Bose–Hubbard model on the chain with third neighbours at filling 1/4

Each site of the infinite chain with third neighbours (short bonds join i to i + 1, and long bonds i to i + 3) holds any number of bosons, n = b†b. A site has 2 short bonds and 2 long bonds.
H = −Σ_short K_ij − ½ Σ_long K_ij + Σ u_i, with K_ij = b_i†b_j + h.c. and u = n(n − 1).
Bound e, the lowest energy per site at mean density ⟨n⟩ = 1/4.

Bounds and percentage ranges are rounded outwards (lower ends down, upper ends up). Gaps and other percentages come from the printed numbers.

Anderson's bound writes H as a sum of overlapping cluster Hamiltonians h, each at least its lowest level. A chemical potential handles the density: replacing u by v = u + 3n shifts e by 0.75. Each h conserves N = Σ n, so small N can be diagonalized (levels at or near the minimum are rounded down, to certified floors). For the tail of large N, h is bounded by a sum of one-site floors, since ±K_ij ≤ n_i + n_j.
A short bond has h = −K₁₂ + (1/3)(v₁ + v₂). On |1, 1⟩, |2, 0⟩ (symmetrized) it is [2, −2; −2, 8/3]. For N = 0…2 the lowest levels are 0, −0.00001, 0.3057. For whole n the floor is (1/3)n² − (1/3)n ≥ 0 on each end, so h ≥ 0 for all N.
A long bond has 1/2 times the h of a short bond.
So e ≥ −0.75 − 0.00001 − 0.00001 ≥ −0.7501.

For the star of bonds around a site, let h be 0.5u + 1.39n at the centre, plus the mean of 0.28u + 0.89n − K over its 2 short neighbours, plus the mean of 0.22u + 0.4n − 0.5K over its 2 long neighbours. For N = 0…6 the lowest levels are 0, −0.0644, −0.06495, −0.0081, 0.1054, 0.2765, 0.5057. For whole n the floor is 0.5n² − 0.61n ≥ 0.2n − 0.31 on the centre, 0.14n² − 0.195n ≥ 0.2n − 0.255 on each of 2 tips and 0.11n² − 0.16n ≥ 0.2n − 0.28 on each of 2 tips, so h ≥ 0.2N − 1.38, which is at least 0.02 from N = 7 on. The stars add up to H with u replaced by u + 2.68n, so e ≥ −0.67 − 0.06495 ≥ −0.7350.

Trial states bound e from above. The best Gutzwiller product of one-site states that was found has probabilities P(0), P(1), … ≈ 0.768, 0.215, 0.017, <0.001, … with |⟨b⟩| = 0.50. From its unrounded amplitudes, on-site energy 0.03683 and hopping −0.73907 give e ≤ −0.7022. Products of clusters of 2 sites, holding 1/2 of the short bonds, give −0.7034. Matrix-product states of bond dimension 2, 4, 8 and 12 give −0.7107, −0.7117, −0.7120 and −0.7120.

In the table, a cluster's bonds first have equal weights within a class, each with its share of its ends. Then each u, n and bond gets its own weight. The chemical potential is optimized for every entry. Sectors up to the listed N are certified one by one, on symmetric states, which hold the lowest level by Perron–Frobenius. Two 4-rings on one bond include any other bond among their sites. A double star is a bond and every bond that touches it. 'With all neighbours' adds every adjacent site, and all bonds among them. A ball of radius 2 has the sites within two steps of one, and their bonds. An asterisk means that the tail's floor is reached, so a higher N could do better. Gaps from the reweighted bounds to −0.7120 are relative to T = 0.739, the size of the hopping energy in the matrix-product state.
clusters | sites | N ≤ | states in the largest sector | e ≥ (equal) | e ≥ (reweighted) | gap | seconds
bonds | 2, 2 | 24 | 13 | −0.7501 | −0.7501 | 5.2% | 0.2
4-rings | 4, 4 | 5 | 28 | −0.7501 | −0.7501 | 5.2% | 0.1
4 consecutive sites | 4 | 5 | 28 | −0.7501 | −0.7501 | 5.2% | 0.07
stars | 5 | 6 | 80 | −0.7358 | −0.7346 | 3.1% | 0.2
5 consecutive sites | 5 | 6 | 110 | −0.7341 | −0.7340 | 3.0% | 0.1
two 4-rings on one bond | 6, 6 | 7 | 792 | −0.7289 | −0.7282 | 2.2% | 0.9
6 consecutive sites | 6 | 7 | 396 | −0.7283 | −0.7283 | 2.2% | 0.3
7 consecutive sites | 7 | 9 | 2520 | −0.7265 | −0.7263 | 1.9% | 0.9
double stars | 8, 8 | 10 | 3806 | −0.7279 | −0.7262 | 1.9% | 2
8 consecutive sites | 8 | 10 | 9752 | −0.7264 | −0.7259 | 1.9% | 2
bonds with all neighbours | 8, 8 | 12 | 25236 | −0.7264 | −0.7259 | 1.9% | 11
9 consecutive sites | 9 | 14 | 160050 | −0.7224 | −0.7219 | 1.3% | 47
10 consecutive sites | 10 | 12 | 147070 | −0.7205 | −0.7201* | 1.1% | 37
balls of radius 2 | 11 | 11 | 176484 | −0.7430* | −0.7262* | 1.9% | 28

For the 10 consecutive sites, leaving the weights of n, of u or of the bonds unoptimized gives −0.7204, −0.7204 or −0.7204. With all weights free, also making equivalent sites agree on every P(n) up to n = 4 adds nothing visible. Thus −0.7201 ≤ e ≤ −0.7120, and the Gutzwiller bound is too high by 1.3% to 2.5% of T.

With the hopping scaled by s, using reweighted 8 consecutive sites:
s | e ≥ | Gutzwiller e ≤ | its largest |⟨b⟩|
1/4 | −0.1736 | −0.1593 | 0.48
1/2 | −0.3556 | −0.3361 | 0.49
3/4 | −0.5402 | −0.5181 | 0.49
5/4 | −0.9122 | −0.8874 | 0.50
3/2 | −1.0989 | −1.0732 | 0.50
2 | −1.4728 | −1.4460 | 0.50
As e is concave in s, the true hopping energy at s = 1 is at least (−1.4728 + 0.712)/1 = −0.7608 and at most (−0.712 + 0.1736)/0.75 < −0.7178.